Enclosing the natural occupation numbers of OCl⁻

OCl⁻ has a bond of 1.71 Å, with z pointing from O to Cl. Ĥ is the Coulomb Hamiltonian of 10 electrons (16 more are frozen) in 8 orbitals: 2π⁴ 7σ² 3π⁴ of Hartree–Fock (RHF) in aug-cc-pVDZ, and the span of their 3 most occupied MP2 natural virtuals. Its rounded integrals define a finite-basis problem, not the continuum one. Energies are in mEh, with totals counted from E(RHF) = −534.308 Eh. The Fock levels are 2π −288 (58% on Cl), 7σ −274 (56% on Cl), 3π −142 (56% on O), 8σ 542 (61% on O) and 4π 1032. Percentages are uncertified weights of orbitals on atoms and, below, of vectors in excitations i → a of the RHF determinant (only the largest are listed).

ψ is the lowest of 326 ¹A₁ states (in C₂v), and n₁ ≥ … ≥ n₈ are the eigenvalues of its spin-summed one-electron density matrix. Given sharp floors L under its energy and β under the next level, bound them from the energies E and occupations of trial states φ: the normalized Møller–Plesset wavefunctions through a given order. Bounds are rounded outwards. Widths are taken from the printed bounds; other table entries, intermediate steps and diagnostics use unrounded values.

As an exception, sums of occupations come from their rounded bounds. The margin (±) from Weyl's inequality is rounded up.

The second ¹A₁ level (87% 3π² → 8σ²), rounded down, is β = 427. A verified Cholesky factorization of Ĥ − β plus a rank-one term proves that only ψ lies below it (this step needs the whole matrix, and is not timed below). A converged Temple bound gives L ≈ −89.6074. By Eckart, the angle between φ and ψ has sin²θ ≤ (E − L)/(β − L). Half of any orbital's occupation is a probability, sin²α, and no measurement separates two states by more than their angle, so α moves by at most θ. By min–max this holds for each n_k.

Order 1 lies 8.3349 above L, so θ ≤ arcsin √(8.3349/516.607) ≈ 0.1274. Its n₆ = 0.0370 has α = 0.1364, so ψ's lies between 2 sin²(0.1364 − θ) and 2 sin²(0.1364 + θ), in [0.0001, 0.1360]. Its n₅ = 1.9644 has α = 1.4369, so ψ's lies between 2 sin²(1.4369 − θ) and 2 sin²(1.4369 + θ), in [1.866, 2]. Weyl's inequality with the trace distance gives only n₆ = 0.0370 ± 0.255, which does not even prove it positive. The last column divides by the uncertified true n₆ = 0.0522.
φ | dimension | ms to find φ | E − L | θ ≤ | true θ (uncertified) | n₅ of φ | of ψ | n₆ of φ | of ψ | width/n₆
RHF | 1 | <0.1 | 89.6 | 0.430 | 0.23 | 2 | [1.653, 2] | 0 | [0, 0.347] | 6.6
order 1 | 43 | 0.5 | 8.33 | 0.128 | 0.076 | 1.9644 | [1.866, 2] | 0.0370 | [0.0001, 0.1360] | 2.6
order 2 | 249 | 0.8 | 0.856 | 0.0408 | 0.027 | 1.9590 | [1.932, 1.979] | 0.0437 | [0.023, 0.071] | 0.92
order 3 | 326 | 1 | 0.119 | 0.0152 | 0.010 | 1.9545 | [1.945, 1.964] | 0.0490 | [0.040, 0.059] | 0.36
order 4 | 326 | 1 | 0.0172 | 0.00578 | 0.0040 | 1.9528 | [1.9492, 1.9563] | 0.0511 | [0.0475, 0.0549] | 0.14
order 6 | 326 | 2 | 0.000698 | 0.00117 | 0.00097 | 1.9521 | [1.9513, 1.9528] | 0.0521 | [0.0513, 0.0529] | 0.031
order 8 | 326 | 2 | 5.68×10⁻⁵ | 0.000332 | 0.00031 | 1.9520 | [1.95182, 1.95224] | 0.0522 | [0.05197, 0.05240] | 0.0082

With order 8's θ ≤ 0.000332:
occupation | φ's natural orbital | in φ | α | in ψ
n₁, n₂ | 75% 2π | 1.99855 | 1.54387 | [1.998514, 1.998586]
n₃, n₄ | 75% 3π | 1.97633 | 1.46179 | [1.97618, 1.97648]
n₅ | 100% 7σ | 1.95203 | 1.41530 | [1.95182, 1.95224]
n₆ | 100% 8σ | 0.05218 | 0.16224 | [0.05197, 0.05240]
n₇, n₈ | 100% 4π | 0.02301 | 0.10748 | [0.02287, 0.02316]

The weak occupations, from n₆ on, add up to [0.0977, 0.0988], while 10 less the others gives [0.0976, 0.0988]. Between 0.02 and 1.98, a common rule for choosing active orbitals, lie n₃ to n₈, and provably no others. Lowering L by 0.1 would widen n₆ to [0.043, 0.062], by 1 to [0.027, 0.084] and by 10 to [0.001, 0.176].

Varying O–Cl, with new orbitals, order 8 gives:
O–Cl | E − L | β − L | θ ≤ | n₅ of φ | of ψ | n₆ of φ | of ψ
1.71 Å | 5.68×10⁻⁵ | 517 | 0.000332 | 1.9520 (7σ) | [1.95182, 1.95224] | 0.0522 (8σ) | [0.05197, 0.05240]
2.00 Å | 0.00141 | 314 | 0.00212 | 1.9245 (7σ) | [1.9229, 1.9262] | 0.0848 (8σ) | [0.0831, 0.0866]
2.30 Å | 0.00293 | 253 | 0.00341 | 1.9244 (7σ) | [1.9217, 1.9270] | 0.0872 (8σ) | [0.0843, 0.0900]
2.70 Å | 0.000358 | 294 | 0.00111 | 1.9647 (7σ) | [1.9641, 1.9653] | 0.0374 (8σ) | [0.0368, 0.0381]